Magnetization steps of spins 1/2 on a pair of 7-rings joined through a linking site

All 15 sites have spin s = 1/2. H = Σ J Sᵢ·Sⱼ over 16 bonds:
J = 2 on 1–2, 1–7, 2–3, 3–4, 4–5, 5–6, 6–7, 8–9, 8–14, 9–10, 10–11, 11–12, 12–13, 13–14
J = 1 on 1–15, 8–15
Bound the lowest energy E(S) of each total spin. With M the total Sᶻ, which M are provably the ground state's in H − hM?

Bounds on E(S) are rounded outwards (lower ones down, upper ones up), and the largest ε is rounded up. Gaps, steps and percentages come from the printed numbers.

The polarized state has E(15/2) = 14×0.5 + 2×0.25 = 7.5. A magnon Σ uᵢS⁻ᵢ lowers this by ε if εuᵢ = Σⱼ J sⱼ(uᵢ − uⱼ). Here Σⱼ J sⱼ is 2.5 on {1,8}, 2 on {2…7,9…14} and 1 on {15}, which leads to ε(ε³ − 7ε² + 14ε − 7)²(ε⁴ − (15/2)ε³ + (33/2)ε² − 10ε + 1/2)(ε⁴ − (17/2)ε³ + (47/2)ε² − 24ε + 15/2) = 0. The largest ε is the top root of ε⁴ − (17/2)ε³ + (47/2)ε² − 24ε + 15/2, just under 4.0394. Magnons are bosons whose hard cores and SᶻSᶻ repulsion (J > 0) only raise the energy, so E(15/2 − k) ≥ 7.5 − 4.0394k, and ε is the saturation field.

For S = 5/2, split H − 4M into solvable pieces, whose minima add up to a lower bound. S(A) sums the spins on the sites A, and a ⊗ b → c gives the sizes of two spins and of their sum. M′ is a piece's own M:
  1.25 S₁·S₂ − 1.25M′ is least at 1/2 ⊗ 1/2 → 0: 1.25×(−0.75) − 1.25×0 = −0.9375; likewise S₁·S₇, S₈·S₉ and S₈·S₁₄
  2 S₂·S₃ − 2M′ is least at 1/2 ⊗ 1/2 → 0: 2×(−0.75) − 2×0 = −1.5; likewise S₆·S₇, S₉·S₁₀ and S₁₃·S₁₄
  2 S₃·S₄ − 2M′ is least at 1/2 ⊗ 1/2 → 0: 2×(−0.75) − 2×0 = −1.5; likewise S₅·S₆, S₁₀·S₁₁ and S₁₂·S₁₃
  2 S₄·S₅ − 2M′ is least at 1/2 ⊗ 1/2 → 0: 2×(−0.75) − 2×0 = −1.5; likewise S₁₁·S₁₂
  0.25 S₁·S(2,7) is least at 1/2 ⊗ 1 → 1/2: 0.25×(−1) = −0.25; likewise S₈·S(9,14)
  0.5 S₁·S(2,15) − 0.75M′ is least at 1/2 ⊗ 1 → 1/2: 0.5×(−1) − 0.75×(1/2) = −0.875; likewise S₁·S(7,15), S₈·S(9,15) and S₈·S(14,15)
Bonds in several pieces get their full J: 1.25 + 0.5 + 0.25 = 2 on 1–2; 2×0.5 = 1 on 1–15 (and bonds equivalent by symmetry). The pieces' fields total 2×1.25 + 2×0.75 = 4 on 1, 8; 2 + 1.25 + 0.75 = 4 on 2, 7, 9, 14; 2×2 = 4 on 3, 4, 5, 6, 10, 11, 12, 13; 4×0.75 = 3 on 15. The field missing on single spins costs at most 1×(1/2) = 0.5. The sum is −4×0.9375 − 4×1.5 − 4×1.5 − 2×1.5 − 2×0.25 − 4×0.875 − 0.5 = −23.25, so at M = S, E(S) ≥ −23.25 + 4S.

A moment bound minimizes ⟨H⟩ requiring only ⟨O†O⟩ ≥ 0 for spin polynomials O of a given degree (at degree 3, scalars and vectors on connected sites), and that S² acts as S(S+1) in the moments used. From degree 2 it also uses two facts about a sector's lowest state: ⟨[H, Sᵢ·Sⱼ×Sₖ]⟩ = 0, and ⟨[O, [H, O]]⟩ ≥ 0 for O = Σ c Sᵢ·Sⱼ. At S = 5/2 the sizes are 26 (<0.1 s), 686 (1 s) and 967 (2 s) moments. Certified bounds on E(S), with the pieces retuned for each S:
S | multiplets | magnons ≥ | pieces ≥ | degree 1 ≥ | degree 2 ≥ | degree 3 ≥ | trial ≤
13/2 | 14 | 3.460 | 3.125 | −8.590 | 3.447 | 3.459 | 3.461
11/2 | 90 | −0.579 | −1.250 | −11.888 | −0.726 | −0.541 | −0.503
9/2 | 350 | −4.619 | −5.250 | −14.660 | −4.486 | −4.237 | −3.915
7/2 | 910 | −8.658 | −9.250 | −16.910 | −7.824 | −7.577 | −7.324
5/2 | 1638 | −12.697 | −13.250 | −18.646 | −10.372 | −10.113 | −9.547
3/2 | 2002 | −16.737 | −14.500 | −19.877 | −11.887 | −11.790 | −11.760
1/2 | 1430 | −20.776 | −14.500 | −20.421 | −12.449 | −12.240 | −12.136

Relative to the spectrum's width, about 7.5 + 12.136 = 19.636, the worst gaps to the trial energies are 44% for magnons (at S = 1/2), 19% for pieces (at S = 5/2), 61% for degree 1 (at S = 13/2), 4.2% for degree 2 (at S = 5/2) and 2.9% for degree 3 (at S = 5/2).

M = S is lowest wherever its trial energy − hS is below the lower bound − hS′ of every other spin S′. That proves these steps below saturation:
  M = 1/2 between h = 0 and −11.79 + 12.136 = 0.346
  M = 3/2 between h = −11.76 + 12.24 = 0.48 and −10.113 + 11.76 = 1.647
  M = 7/2 between h = −7.324 + 10.113 = 2.789 and −4.237 + 7.324 = 3.087
  M = 11/2 between h = −0.503 + 4.237 = 3.734 and 3.46 + 0.503 = 3.963
  M = 13/2 between h = 3.461 + 0.541 = 4.002 and 7.5 − 3.461 = 4.039
The widest of these, at 1/5 of the full M, spans 29% of the saturation field. The table leaves M = 5/2 and 9/2 undecided.